Two strictly correlated electrons in a dome-shaped dot with an exponential core

In the continuous plane, two electrons have a density ρ that is the sum of a part ∝ exp(−2r), holding 1, and a part ∝ (1 − r²/16)³ for r < 4, holding 1. Pairs at distance d repel with w = 1/d. V is the least mean repulsion of any plan, a joint distribution of the two positions with density ρ.

Bounds on the repulsion are rounded outwards (lower ones down, upper ones up). Gaps come from the printed numbers.

The distance is at most r₁ + r₂, with equality on opposite sides of the centre. Its mean is therefore at most ∫rρ ≈ 1·1 + 1·1.625 = 2.625, and as w is falling and convex, V ≥ w(∫rρ) ≥ 0.380. Placing the second electron at −r₁ gives V ≤ ∫ρ/(4r) ≤ 0.729. Convexity also makes it best to match small radii with large ones, since swapping partners brings two distances closer together whenever one pair has both larger radii. With N(r) the mean number within r, the optimal plan has N(r₁) = t and N(r₂) = 2 − t, for t uniform in (0, 1). The two radii meet at r = 1.19.

To bound its energy, cut t into K equal slices. Since w is convex, a pair's mean repulsion in a slice is at least w at its mean distance (Jensen), and at most the chord of w there, drawn across all distances that the positions' ranges allow (w at the least, if they are unbounded). For K = 5, with the chords from unrounded radii:
t | inner radius | outer radius | mean distance | repulsion ≥ | ≤
0 to 0.2 | 0 to 0.366 | 2.44 to ∞ | 0.231 + 2.86 | 0.323 | 0.410
0.2 to 0.4 | 0.366 to 0.576 | 2.01 to 2.44 | 0.473 + 2.21 | 0.372 | 0.378
0.4 to 0.6 | 0.576 to 0.774 | 1.70 to 2.01 | 0.675 + 1.85 | 0.396 | 0.401
0.6 to 0.8 | 0.774 to 0.978 | 1.43 to 1.70 | 0.875 + 1.56 | 0.410 | 0.415
0.8 to 1 | 0.978 to 1.19 | 1.19 to 1.43 | 1.084 + 1.310 | 0.417 | 0.422

Averaging over the slices, with the last upper bound standing for V in gap/V:
K | V ≥ | V ≤ | gap/V | time
1 | 0.380 | 0.838 | 119% | <0.01 s
2 | 0.383 | 0.489 | 28% | <0.01 s
5 | 0.3836 | 0.4052 | 5.6% | <0.01 s
20 | 0.38455 | 0.38696 | 0.63% | 0.02 s
100 | 0.38464 | 0.38501 | 0.096% | 0.1 s
500 | 0.384677 | 0.384736 | 0.015% | 0.6 s

The dual certificate is the Kantorovich potential u, with u′(r) = w′(r + f), where f is the partner's radius, and u(∞) = 0. Then u(r₁) + u(r₂) − w(d) is greatest on the plan, where it equals 0.754, so V = ∫ρu − 0.754. Uncertified values:
r | N(r) | f | w(r + f) | u(r) | u(f)
0.069 | 0.010 | 3.51 | 0.279 | 0.750 | 0.283
0.16 | 0.048 | 3.04 | 0.312 | 0.742 | 0.324
0.31 | 0.152 | 2.58 | 0.346 | 0.725 | 0.375
0.47 | 0.296 | 2.21 | 0.373 | 0.705 | 0.422
0.63 | 0.455 | 1.92 | 0.392 | 0.681 | 0.465
0.77 | 0.596 | 1.703 | 0.404 | 0.659 | 0.499
0.93 | 0.754 | 1.488 | 0.414 | 0.632 | 0.535
1.1 | 0.915 | 1.29 | 0.418 | 0.603 | 0.569
1.3 | 1.093 | 1.09 | 0.418 | 0.568 | 0.604
1.6 | 1.331 | 0.844 | 0.409 | 0.516 | 0.647
2 | 1.592 | 0.584 | 0.387 | 0.453 | 0.688
2.6 | 1.855 | 0.302 | 0.345 | 0.372 | 0.727